Is there a complete gap above band 1 of a hexagonal lattice with space group P3?

An atom in the infinite continuum has H = −∇² + V with

V = −0.8 cos z − 0.4 [sin(x + z) − sin(y − z) − sin(x − y − z)] + 0.2 [sin(2x − y) − sin(x − 2y) − sin(x + y)].

The coordinates are the phases bᵢ·r of the cell's reciprocal basis, so ∇² = ∂x² + ∂x∂y + ∂y² + 0.5∂z², with energies in units of ħ²b₁²/2m. Reciprocal vectors G = (h, j, l) have integer entries, and |G|² = h² + hj + j² + 0.5l². Bound Δ = min E₂(k) − max E₁(k), over the whole Brillouin zone of the primitive cell. Γ is the point k = 0.

Bounds are rounded outwards (lower ones down, upper ones up), and squared distances are rounded up. Percentages and bounds on Δ come from the printed numbers, unless marked “before rounding” or “by slope”.

Term by term V ≥ −(0.8×1 + 0.4×3 + 0.2×3) = −2.6, and subdividing the cell proves V ≥ v = −1.94. Treated as separate oscillators (uncertified), the wells give Δ ≈ 0.32.

well at (in units of π) | per primitive cell | V | curvatures κ | quanta √(2κ) | lowest level
(2/3, 4/3, 1.90) | 1 | −1.93 | 0.587, 0.587, 0.967 | 1.08, 1.08, 1.39 | −0.16
(0, 0, 0.31) | 1 | −1.44 | 0.499, 0.499, 0.721 | 0.999, 0.999, 1.20 | 0.16
(4/3, 2/3, 1.38) | 1 | −0.65 | 0.323, 0.471, 0.471 | 0.804, 0.971, 0.971 | 0.72

Symmetry and time reversal leave 1/6 of the zone, a polyhedron with corners A = (0, 0, 1/2), A′ = (0, 0, −1/2), (2/3, −1/3, 1/2), (2/3, −1/3, −1/2), (1/3, 1/3, 1/2) and (1/3, 1/3, −1/2), where |k|² ≤ 11/24. Plane waves up to a cutoff give upper bounds. On the rest H(k) ≥ d(G) = (|G| − |k|max)² − 1.94. If every d exceeds 0.1, subtracting Σ V|G⟩⟨G|V/(d − 0.1) over them (Schur) gives a lower matrix, whose levels below 0.1 are lower bounds at every k. Where a coarse search puts the edges, the two matrices give:

G² up to | waves | least d | E₁ at H = (2/3, −1/3, 1/2) | E₂ at M = (1/2, 0, 0)
2 | 23 | (√3 − 0.677)² − 1.94 ≈ −0.8 | ≤ −0.317, no lower bound | ≤ −0.150, no lower bound
4.5 | 73 | (√5 − 0.677)² − 1.94 ≈ 0.5 | [−0.578, −0.424] | [−0.279, −0.205]
7.5 | 157 | (√8 − 0.677)² − 1.94 ≈ 2.7 | [−0.4438, −0.4418] | [−0.21452, −0.21397]
11.5 | 273 | (√12 − 0.677)² − 1.94 ≈ 5.8 | [−0.44288, −0.44275] | [−0.214248, −0.214179]

With 273 waves, the symmetry points and corners show that Δ ≤ −0.214 + 0.443 = 0.229:

k | levels for V = 0 | E₁ | E₂
Γ | 0, 1/2 (×2) | [−0.583, −0.582] | [0.043, 0.044]
A | 1/8 (×2) | [−0.579, −0.578] | [0.018, 0.019]
M = (1/2, 0, 0) | 1/4 (×2) | [−0.466, −0.465] | [−0.215, −0.214]
K = (1/3, 1/3, 0) | 1/3 (×3) | [−0.445, −0.444] | [−0.214, −0.213]
L = (1/2, 0, 1/2) | 3/8 (×4) | [−0.465, −0.464] | [−0.209, −0.208]
H = (2/3, −1/3, 1/2) | 11/24 (×6) | [−0.443, −0.442] | [−0.211, −0.210]

In between, use that H(k) − |k|² is affine in k. Cut the domain into eight cells and freeze the lowest state of each centre. Its energy is at least E₁ and convex in k, so the corners prove E₁ ≤ −0.224:

corners (worst 6 cells) | top Ritz value there
(1/6, 1/6, 0), (2/3, −1/3, 1/2), (1/3, −1/6, 0), (1/3, 1/3, −1/2) | −0.499, −0.224, −0.499, −0.224
A, A′, (2/3, −1/3, −1/2), (1/3, 1/3, −1/2) | −0.282, −0.522, −0.273, −0.273
A, (2/3, −1/3, 1/2), (1/3, −1/6, 0), (1/6, 1/6, 0) | −0.520, −0.286, −0.491, −0.477
(1/3, −1/6, 0), (2/3, −1/3, 1/2), (2/3, −1/3, −1/2), (1/2, 0, 0) | −0.464, −0.291, −0.291, −0.433
(1/6, 1/6, 0), (1/2, 0, 0), (1/3, 1/3, 1/2), (1/3, 1/3, −1/2) | −0.464, −0.433, −0.291, −0.291
A, (2/3, −1/3, 1/2), (1/3, 1/3, 1/2), (1/6, 1/6, 0) | −0.520, −0.309, −0.324, −0.446

For E₂, cut the domain afresh, and in each cell add to the lower matrix a large multiple of the projector on the centre's lowest state. That has rank one, so the least eigenvalue μ is still at most E₂. For any point c, μ − |k − c|² is concave in k, so its least value at the corners bounds the whole cell. With rounded entries this gives E₂ ≥ −0.448:

corners (worst 6 cells) | μ there | c | squared distance to c | least difference
(1/3, −1/6, 0), (2/3, −1/3, 1/2), (2/3, −1/3, −1/2), (1/3, 1/3, −1/2) | −0.133, −0.234, −0.234, −0.243 | (0.5, 0, −0.01) | 0.084, 0.214, 0.204, 0.204 | −0.448
A, A′, (2/3, −1/3, −1/2), (1/3, 1/3, −1/2) | −0.107, 0.001, −0.279, −0.276 | (0.34, 0, −0.17) | 0.341, 0.171, 0.164, 0.164 | −0.448
A, (2/3, −1/3, 1/2), (1/3, 1/3, 1/2), (1/6, 1/6, 0) | 0.009, −0.270, −0.264, −0.103 | (0.5, −0.01, 0.5) | 0.246, 0.079, 0.089, 0.209 | −0.353
(1/6, 1/6, 0), (1/2, 0, 0), (1/3, 1/3, 1/2), (1/3, 1/3, −1/2) | −0.137, −0.225, −0.225, −0.225 | (0.33, 0.33, 0) | 0.081, 0.082, 0.126, 0.126 | −0.351
(1/6, 1/6, 0), (2/3, −1/3, 1/2), (1/3, 1/3, 1/2), (1/2, 0, 0) | −0.121, −0.245, −0.240, −0.228 | (0.5, −0.01, 0.45) | 0.185, 0.080, 0.090, 0.102 | −0.330
A, (2/3, −1/3, 1/2), (1/3, −1/6, 0), (1/6, 1/6, 0) | −0.002, −0.274, −0.102, −0.101 | (0.53, −0.2, 0.37) | 0.224, 0.027, 0.102, 0.202 | −0.303

Conversely, E₁ ≥ −0.44288 at H = (2/3, −1/3, 1/2) and E₂ ≤ −0.214179 at M = (1/2, 0, 0), so Δ ≤ 0.228701. The slack is the distance to that, as a share of its size. Now bisect the worst cell repeatedly, each half keeping its parent's bound if that is better. Here the corner values and distances aren't rounded. For comparison, the last column uses only that √(E + 1.94) has slope at most 1 in k, with at least as many cells.

cells | max E₁ ≤ | min E₂ ≥ | Δ ≥ | slack | time | Δ ≥, by slope
3 + 3 | −0.089 | −0.463 | −0.374 | 264% | 0.5 s | −2.654
8 + 8 | −0.224 | −0.447 | −0.223 | 198% | 1.9 s | −2.172
40 + 40 | −0.346 | −0.277 | 0.069 | 70% | 9.5 s | −1.184
200 + 200 | −0.423 | −0.231 | 0.192 | 16% | 56 s | −0.528
800 + 800 | −0.4410 | −0.2169 | 0.2241 | 2.0% | 240 s | −0.201

So 0.2241 ≤ Δ ≤ 0.228701, and the gap is complete. Before rounding, the cutoff's uncertainty in the two levels behind the upper bound makes up 4.1% of this interval. The cells that could still hold the edges are too spread out to locate them. The oscillator estimate is about 1.4 times the gap.

The same proof at other depths gives:

V scaled by | max E₁ | min E₂ | Δ
0.25 | [0.286, 0.299] | [0.200, 0.202] | [−0.099, −0.084]
0.5 | [0.072, 0.092] | [0.108, 0.118] | [0.016, 0.046]
0.75 | [−0.174, −0.154] | [−0.045, −0.031] | [0.109, 0.143]
1 | [−0.44288, −0.4410] | [−0.2169, −0.214179] | [0.2241, 0.228701]

The gap opens between 0.25 and 0.5 times this depth.